Nucleation of superconductivity at a surface in a reversing magnetic field

The linearized Ginzburg–Landau operator H = −∂²/∂x² + (−i∂/∂y − A(x))² acts in the continuum half-plane, with ∂ψ/∂x = 0 at x = 0. The field B = A′ is 1 for 0 < x < 0.5, −1 for 0.5 < x < 2 and 1 for x > 2, and A(0) = 0. Enclose E, the bottom of the spectrum.

Bounds are rounded outwards (lower ones down, upper ones up), and the least values of G and the parabolas' minima are rounded down. Gaps come from the printed numbers.

Here A = x, −x + 1 and x − 3 in turn. For ψ = e^(iky)f(x), the potential for f is (A − k)², with lowest level E(k).

From above, take f = 63 + 4x − 4x² on 0 < x < 4.5, and 0 elsewhere.
x | ∫f² | ∫f′² | ∫Af² | ∫A²f²
0 to 0.5 | 60803/30 | 8/3 | 61121/120 | 142913/840
0.5 to 2 | 55923/10 | 72 | −47769/40 | 357603/280
2 to 4.5 | 18875/6 | 3880/3 | −22375/24 | 185375/168
The best k is ⟨A⟩ ≈ −0.1502, with energy 0.1271 + 0.2369 − 0.0226, so E ≤ 0.342.

At k = −0.1, for any continuous F, expanding ∫(f′ + Ff)² ≥ 0 bounds E(k) by the least of G = F′ − F² + (A + 0.1)².
x | F | G | least
0 to 0.25 | 0.2x | 0.21 + 0.2x + 0.96x² | 0.210
0.25 to 0.5 | 0.03 + 0.08x | 0.0891 + 0.1952x + 0.9936x² | 0.200
0.5 to 0.75 | 0.03 + 0.08x | 1.2891 − 2.2048x + 0.9936x² | 0.194
0.75 to 1 | −0.06 + 0.2x | 1.4064 − 2.176x + 0.96x² | 0.190
1 to 1.25 | −0.1 + 0.24x | 1.44 − 2.152x + 0.9424x² | 0.211
1.25 to 1.5 | −0.05 + 0.2x | 1.4075 − 2.18x + 0.96x² | 0.182
1.5 to 1.75 | 0.07 + 0.12x | 1.3251 − 2.2168x + 0.9856x² | 0.217
1.75 to 2 | 0.56 − 0.16x | 0.7364 − 2.0208x + 0.9744x² | 0.184
2 to 2.25 | 0.64 − 0.2x | 7.8004 − 5.544x + 0.96x² | 0.186
2.25 to 2.5 | 0.01 + 0.08x | 8.4899 − 5.8016x + 0.9936x² | 0.195
2.5 to 2.75 | −0.39 + 0.24x | 8.4979 − 5.6128x + 0.9424x² | 0.189
2.75 to 3 | −0.61 + 0.32x | 8.3579 − 5.4096x + 0.8976x² | 0.207
above 3 | −2.05 + 0.8x | 5.0075 − 2.52x + 0.36x² | 0.597
The boundary term has the right sign, as F(0) = 0 ≥ 0, so E(−0.1) ≥ 0.182, against an uncertified estimate of 0.310.

Outside −3.5 ≤ k ≤ 3, |A − k| ≥ 2.5 for 0 ≤ x ≤ 2. Any zero of A − k then has 2.5 magnetic lengths of uniform field on each side. Cut out with Neumann ends, that oscillator starts above 0.98|B|, and the potential is higher everywhere else, so E(k) ≥ 0.98. In between, E(k) − k² is a minimum of functions linear in k, so it's concave and lies above its chords. Fine step potentials bound E(k) at each node:
k | E(k) ≥ | parabola below E back to the last node (rounded) | its minimum
−3.5 | 9.456 | – | –
−0.7 | 0.564 | k² + 1.0243k + 0.7910 | 0.564 at −0.7
−0.2 | 0.319 | k² + 0.4100k + 0.3610 | 0.318 at −0.21
−0.09 | 0.310 | k² + 0.2082k + 0.3206 | 0.309 at −0.10
0 | 0.314 | k² + 0.1344k + 0.3140 | 0.309 at −0.067
0.5 | 0.553 | k² − 0.0220k + 0.3140 | 0.313 at 0.01
1.4 | 0.998 | k² − 1.4056k + 1.0058 | 0.511 at 0.70
3 | 0.999 | k² − 4.3994k + 5.1971 | 0.358 at 2.20
The weakest stretch, −0.09 to 0, gives E ≥ 0.309.

Finite elements at k = −0.084 give E ≤ 0.310074. Adding nodes where the bound is weakest, with each E(k) bounded to five places:
nodes | weakest k | lower | gap/max abs(B) | seconds
2 | 0.40 | −5.8 | 6.1 | 0.4
4 | 0.46 | 0.10 | 0.21 | 0.7
7 | −0.09 | 0.3068 | 0.0033 | 1
10 | −0.08 | 0.309991 | 8.3e-5 | 1
With 10 nodes, the parabolas stay above the unrounded upper bound outside [−0.11, −0.07], so any minimizing k lies there.

At k = −0.084, ⟨x⟩ ≈ 1.27, ⟨(A − k)²⟩ ≈ 0.201 and E″ ≈ 1.4, and the regions hold 0.2447, 0.5392 and 0.2161 of the state (uncertified). The band dips at least 0.689 below the bulk Landau level 1.